How low can the energy of Na₃AlF₆ go?

100 nonrelativistic electrons move in the continuum among 10 fixed point nuclei: one of charge 13, three of charge 11 and six of charge 9. All Coulomb terms are included. E is the infimum of the ground-state energy, in hartrees, over all positions of the nuclei at which balls around them don't overlap, of radius 1.4 bohr for Al, 1.4 bohr for Na and 1 bohr for F. Bound it by hand.

Final and intermediate bounds are rounded outwards (lower ones down, upper ones up), with the constant K rounded down. Gaps come from the printed bounds.

1. The united atom. Drop every repulsion, and give a nucleus of charge Z the share Z/100 of the kinetic energy. The Hamiltonian becomes an average of bare atoms of charge 100, whose shells fill as 2, 8, 18, 32, 40:
E ≥ −5000·(2 + 8/4 + 18/9 + 32/16 + 40/25) = −48000.

2. The nearest nucleus. The potential is linear in each nuclear charge, so at worst each is 0 or 13. By Baxter's inequality the whole potential energy is at least −Σ 27/dᵢ, where dᵢ is electron i's distance from the nearest nucleus. The kinetic energy at density ρ is at least K∫ρ^(5/3) (Lieb–Thirring), with K = 2.23 (Frank, Hundertmark, Jex and Nam), and Kρ^(5/3) − Wρ ≥ −cW₊^(5/2) with c = 0.4(0.6/K)^(3/2). Here c ≤ 0.0559. For W = 27/d − 27/0.35, ∫W₊^(5/2) ≤ 10·(5π²/4)·27^(5/2)·√0.35 ≤ 276500, so
E ≥ −0.0559·276500 − 100·27/0.35 ≥ −23171.

3. Neutral balls. By Lieb and Oxford, Σ 1/rᵢⱼ averages at least the Hartree energy D less 1.68∫ρ^(4/3). Since 1.68ρ^(4/3) ≤ 0.24ρ^(5/3) + 0.84²ρ/0.24, that costs 0.84²·100/0.24 = 294 and leaves K = 1.99, with c ≤ 0.0663. Replace D by its tangent at a set of spherical clouds, each of which screens one nucleus to W = Z(1 − r/R)²/r within a radius R that fits in its ball. By Newton's theorem the clouds' mutual energy cancels the nuclear repulsion. Each cloud's own energy is 2Z²/(3R), and ∫W^(5/2) = (2048π/693)Z^(5/2)√R.
Al, with R = 0.71: 2·13²/(3·0.71) + 0.0663·(2048π/693)·13^(5/2)·√0.71 ≤ 474.8
Na, with R = 0.75: 2·11²/(3·0.75) + 0.0663·(2048π/693)·11^(5/2)·√0.75 ≤ 321.5
F, with R = 0.8: 2·9²/(3·0.8) + 0.0663·(2048π/693)·9^(5/2)·√0.8 ≤ 201.3
So E ≥ −474.8 − 3·321.5 − 6·201.3 − 294 ≥ −2942.

4. Separate atoms as the trial state. For this bound, take the fillings 1s² 2p⁶ 2s² 3d³, 1s² 2p⁶ 2s² 3s¹ and 1s² 2p⁶ 2s¹, which needn't be the atom's own. Average over determinants and drop exchange. By Newton's theorem each pair repels by at most ⟨1/r⟩ of its later member, so each subshell sees a point charge Z* and can be hydrogenic. Within a nodeless one there is a further factor 1 − C(4n, 2n)/16ⁿ, at most 5/8 for 1s, 0.73 for 2p and 0.78 for 3d. Some combination of hydrogenic 1s, 2s and 3s is orthogonal to the 1s and 2s already chosen, and serves as 3s with energy at most −Z*²/18; likewise for 2s.
Al 1s²: Z* = 13 − 5/16 = 12.6875, energy −2·12.6875²/2 ≤ −160.9
Al 2p⁶: Z* = 13 − 2 − 2.5·0.73 = 9.175, energy −6·9.175²/8 ≤ −63.1
Al 2s²: Z* = 13 − 8 − 0.5 = 4.5, energy −2·4.5²/8 ≤ −5.0
Al 3d³: Z* = 13 − 10 − 0.78 = 2.22, energy −3·2.22²/18 ≤ −0.82
Na 1s²: Z* = 11 − 5/16 = 10.6875, energy −2·10.6875²/2 ≤ −114.2
Na 2p⁶: Z* = 11 − 2 − 2.5·0.73 = 7.175, energy −6·7.175²/8 ≤ −38.6
Na 2s²: Z* = 11 − 8 − 0.5 = 2.5, energy −2·2.5²/8 ≤ −1.5
Na 3s¹: Z* = 11 − 10 = 1, energy −1²/18 ≤ −0.055
F 1s²: Z* = 9 − 5/16 = 8.6875, energy −2·8.6875²/2 ≤ −75.47
F 2p⁶: Z* = 9 − 2 − 2.5·0.73 = 5.175, energy −6·5.175²/8 ≤ −20.08
F 2s¹: Z* = 9 − 8 = 1, energy −1²/8 ≤ −0.12
Adding the atoms, E ≤ −229.82 − 3·154.355 − 6·95.67 ≤ −1266.

Result: −2942 ≤ E ≤ −1266. Relative to the trial state's total binding, 1266, the gaps are 3691% (united atom), 1730% (Baxter and Lieb–Thirring) and 132% (neutral balls).